A moment hierarchy for Cr₂₀Gd₁₂ as a pentakis dodecahedron

Sites 1, 3, 6, 8, 11, 15, 18, 21, 23, 26, 28, 31 are Gd³⁺ (s = 7/2); sites 2, 4, 5, 7, 9, 10, 12, 13, 14, 16, 17, 19, 20, 22, 24, 25, 27, 29, 30, 32 are Cr³⁺ (s = 3/2). H = Σ J Sᵢ·Sⱼ over 90 bonds (model values, cm⁻¹):
J = 12 on 2–4, 2–10, 2–16, 4–5, 4–7, 5–17, 5–19, 7–9, 7–20, 9–10, 9–12, 10–14, 12–13, 12–22, 13–14, 13–32, 14–29, 16–17, 16–29, 17–27, 19–20, 19–25, 20–22, 22–24, 24–25, 24–32, 25–27, 27–30, 29–30, 30–32
J = 2 on the path 5–6–…–9, the path 20–21–…–24, the path 25–26–…–29, 1–2, 1–4, 1–5, 1–16, 1–17, 2–3, 2–15, 3–4, 3–7, 3–9, 3–10, 4–6, 5–18, 6–19, 6–20, 8–12, 8–20, 8–22, 9–11, 10–11, 10–15, 11–12, 11–13, 11–14, 12–23, 13–23, 13–31, 14–15, 14–31, 15–16, 15–29, 16–28, 17–18, 17–28, 18–19, 18–25, 18–27, 19–21, 21–24, 21–25, 23–32, 24–26, 26–30, 26–32, 28–30, 29–31, 30–31, 31–32
It has 7.6×10²² states and 120 site symmetries. Enclose its ground-state energy E₀.

Bounds are rounded outwards (lower ones down, upper ones up). Gaps and percentages come from the printed bounds.

Luttinger–Tisza. As a matrix, J + diag(μ) ⪰ 0 for μ = 1 on {1,3,6,8,11,15,18,21,23,26,28,31} and 29.2 on {2,4,5,7,9,10,12,13,14,16,17,19,20,22,24,25,27,29,30,32}. Then H + ½Σ μSᵢ² is a sum of squares, and E₀ ≥ −½Σ μ s(s+1) = −½(12×1×15.75 + 20×29.2×3.75) ≥ −1189.50. With s² instead, unentangled states have ⟨H⟩ ≥ −730.50.

Or split H into solvable pieces and their symmetry images, and add up the minima. S(A) sums the spins on the sites A:
  5 S₂·S(4,10,16) ≥ −5×(3/2)×(9/2 + 1) = −41.25 [20 images]
  0.5 S(1,2,4)² ≥ 0.5×(1/2)×(3/2) = 0.375 [60 images]
Pairs in several pieces get their full J: 2×1 = 2 on 1–2; 2×5 + 2×1 = 12 on 2–4 (and pairs equivalent by symmetry). Subtract the squares' s(s+1) terms, 60×3.75 + 30×15.75 = 697.5. So E₀ ≥ −20×41.25 + 60×0.375 − 697.5 = −1500. Luttinger–Tisza's optimum would make 5 S₂·S(4,10,16) ≈ −41.88, below its minimum.

Matrix-product states of spin 0 keeping 10, 30, 100 and 300 multiplets (240 s) certify E₀ ≤ −745.64, −774.50, −803.27 and −825.62. From below, minimize ⟨H⟩ over moments that obey ⟨O†O⟩ ≥ 0 for O in a growing span of operators, and two commutator conditions that any ground state meets. Quadratics are Sᵢ·Sⱼ, Sᵢ×Sⱼ and the symmetric traceless tensors SᵢᵃSⱼᵇ (also with i = j). Gaps are relative to the best trial energy, −825.62:
  the identity and the 32 spins, which is Luttinger–Tisza with the best μ (12 moments, <0.1 s): E₀ ≥ −1179.24, gap 43%
  + quadratics on the 90 bonds (178 moments, 0.4 s): E₀ ≥ −902.90, gap 9.4%
  + quadratics on 240 pairs within distance 2 (727 moments, 3 s): E₀ ≥ −890.45, gap 7.9%
  + quadratics on all 496 pairs (1221 moments, 16 s): E₀ ≥ −884.84, gap 7.2%
  + ⟨[H, Sᵢ·Sⱼ×Sₖ]⟩ = 0 (1221 moments, 10 s): E₀ ≥ −882.90, gap 6.9%
  + ⟨[O†, [H, O]]⟩ ≥ 0 (1221 moments, 27 s): E₀ ≥ −877.35, gap 6.3%
So −27.418 ≤ E₀/32 ≤ −25.800. Entanglement gains at least −730.5 + 825.62 = 95.12 cm⁻¹, and the enclosure's width, 51.73, is 54% of that.

The quadratics gain 294.4 in reaching −884.84. That bound falls to −926.47 (14% of the gain lost) without Sᵢ·Sⱼ, falls to −1088.06 (69% of the gain lost) without Sᵢ×Sⱼ and falls to −885.00 (under 1% of the gain lost) without the tensors.

Uncertified mean ⟨Sᵢ·Sⱼ⟩ in the last relaxation (trial state in brackets), for 396 of the 496 pairs:
  distance 1: −1.26 (−0.97) on 60 pairs like 1–2, −2.02 (−1.97) on 30 pairs like 2–4
  distance 2: 3.30 (−3.82) on 30 pairs like 1–3, 1.98 (3.21) on 60 pairs like 1–7, 0.75 (0.67) on 60 pairs like 2–5
  distance 3: 8.21 (2.95) on 30 pairs like 1–8, −2.97 (−3.17) on 60 pairs like 1–9
  distance 4: 0.16 (0.80) on 60 pairs like 1–12
  distance 5: −1.67 (−10.77) on 6 pairs like 1–23
The pieces' gap of 82% arises as the trial state's unrounded correlations give 5 S₂·S(4,10,16) ≈ −30 against −41.25 and 0.5 S(1,2,4)² ≈ 7.7 against 0.375.

With ⟨H⟩ at most the trial energy, quadratics and commutators certify that in any ground state ⟨Sᵢ·Sⱼ⟩, averaged over the 60 pairs like 1–2, is in [−2.2, −0.39], out of [−6.75, 5.25]. Likewise S(S+1) ≤ 1622.9, so the total spin is at most 39.